Bottom of the lowest band, from local energies, in a rhombohedral lattice with space group R3̄m

A particle in the infinite continuum has H = −∇² + V, where

V = −1.5 C₁
C₁ = cos(x + z) + cos(y − z) + cos(x − y − z)

The coordinates are the phases bᵢ·r of the conventional cell's reciprocal basis, so ∇² = ∂x² + ∂x∂y + ∂y² + 0.25∂z², with energies in units of ħ²b₁²/2m. Reciprocal vectors G = (h, j, l) have integer entries with j + l − h divisible by 3, and |G|² = h² + hj + j² + 0.25l². Bound the least energy E₀, which is measured from V's mean.

Bounds are rounded outwards (lower ones down, upper ones up). Percentages come from the printed numbers.

Term by term, V ≥ v = −(1.5×3) = −4.5. To improve on E₀ ≥ −4.5, write H = (∇ + ∇S)†·(∇ + ∇S) + ε, with S real and periodic. Here ε = V + ∇²S − |∇S|² is the local energy of exp(−S). The first term is nonnegative and annihilates exp(−S), so min ε ≤ E₀ ≤ max ε (Barta).

Build S from C₁. Each symmetrized wave C below has −∇²C = tC, so its coefficient in ∇Cᵢ·∇Cⱼ is that in CᵢCⱼ times (tᵢ + tⱼ − t)/2.

wave | t | size at most
C₁ | 1.25 | 3
C₂ = cos(x − 2z) + cos(y + 2z) + cos(x − y + 2z) | 2 | 3
C₃ = cos(2x − y) + cos(x − 2y) + cos(x + y) | 3 | 3
C₄ = cos(2x + 2z) + cos(2y − 2z) + cos(2x − 2y − 2z) | 5 | 3

C₁² = 3/2 + C₂ + C₃ + (1/2) C₄, so |∇C₁|² = 15/8 + (1/4) C₂ − (1/4) C₃ − (5/8) C₄

For S = s₁C₁, ε has mean −1.875 s₁², and its terms include C₁ times −1.5 − 1.25 s₁.

The coefficient −1.2 would make ∇²S cancel V. Tuned for a term-by-term estimate, S = −0.36 C₁ gives
ε = −0.243 − 1.05 C₁ − 0.0324 C₂ + 0.0324 C₃ + 0.081 C₄.
The waves add up to at most 3.588 in size, so E₀ ≥ −3.84.

Tuned for the true minimum, S = −0.61 C₁ gives
ε = −0.6976875 − 0.7375 C₁ − 0.093025 C₂ + 0.093025 C₃ + 0.2325625 C₄.
Subdivision proves −2.37 ≤ ε ≤ 2.3 everywhere.

Since min ε is concave in S, it can be maximized numerically, and then proved by subdivision. The listed waves join S in order of their terms' sizes in the last ε above. The shortfall is measured from the upper end of −1.9145 ≤ E₀ ≤ −1.9144, which Ritz's method and a Schur complement give in 817 fully symmetric functions (the ground state is positive, so it has that symmetry).

waves in S | rounded coefficient of C₁ | E₀ ≥ | relative shortfall | time
C₁ | −0.61 | −2.370 | 24% | 63 ms
+ C₂, C₄ | −0.67 | −2.122 | 11% | 0.6 s
+ C₃ | −0.73 | −2.085 | 8.9% | 1.3 s
+ 4 more from the previous row's ε | −0.83 | −1.985 | 3.7% | 0.7 s
+ 8 more from the previous row's ε | −0.89 | −1.948 | 1.8% | 1.0 s

Add one wave to C₁ and optimize again. C₂ with a rounded coefficient of −0.055 gives E₀ ≥ −2.267 (removing 23% of the shortfall), C₃ with 0.041 gives −2.268 (22%) and C₄ with 0.037 gives −2.176 (43%).

Second-order perturbation theory gives −1.5²×(3/2)/1.25 ≈ −2.700, which is provably too low, by about 41% of |E₀|.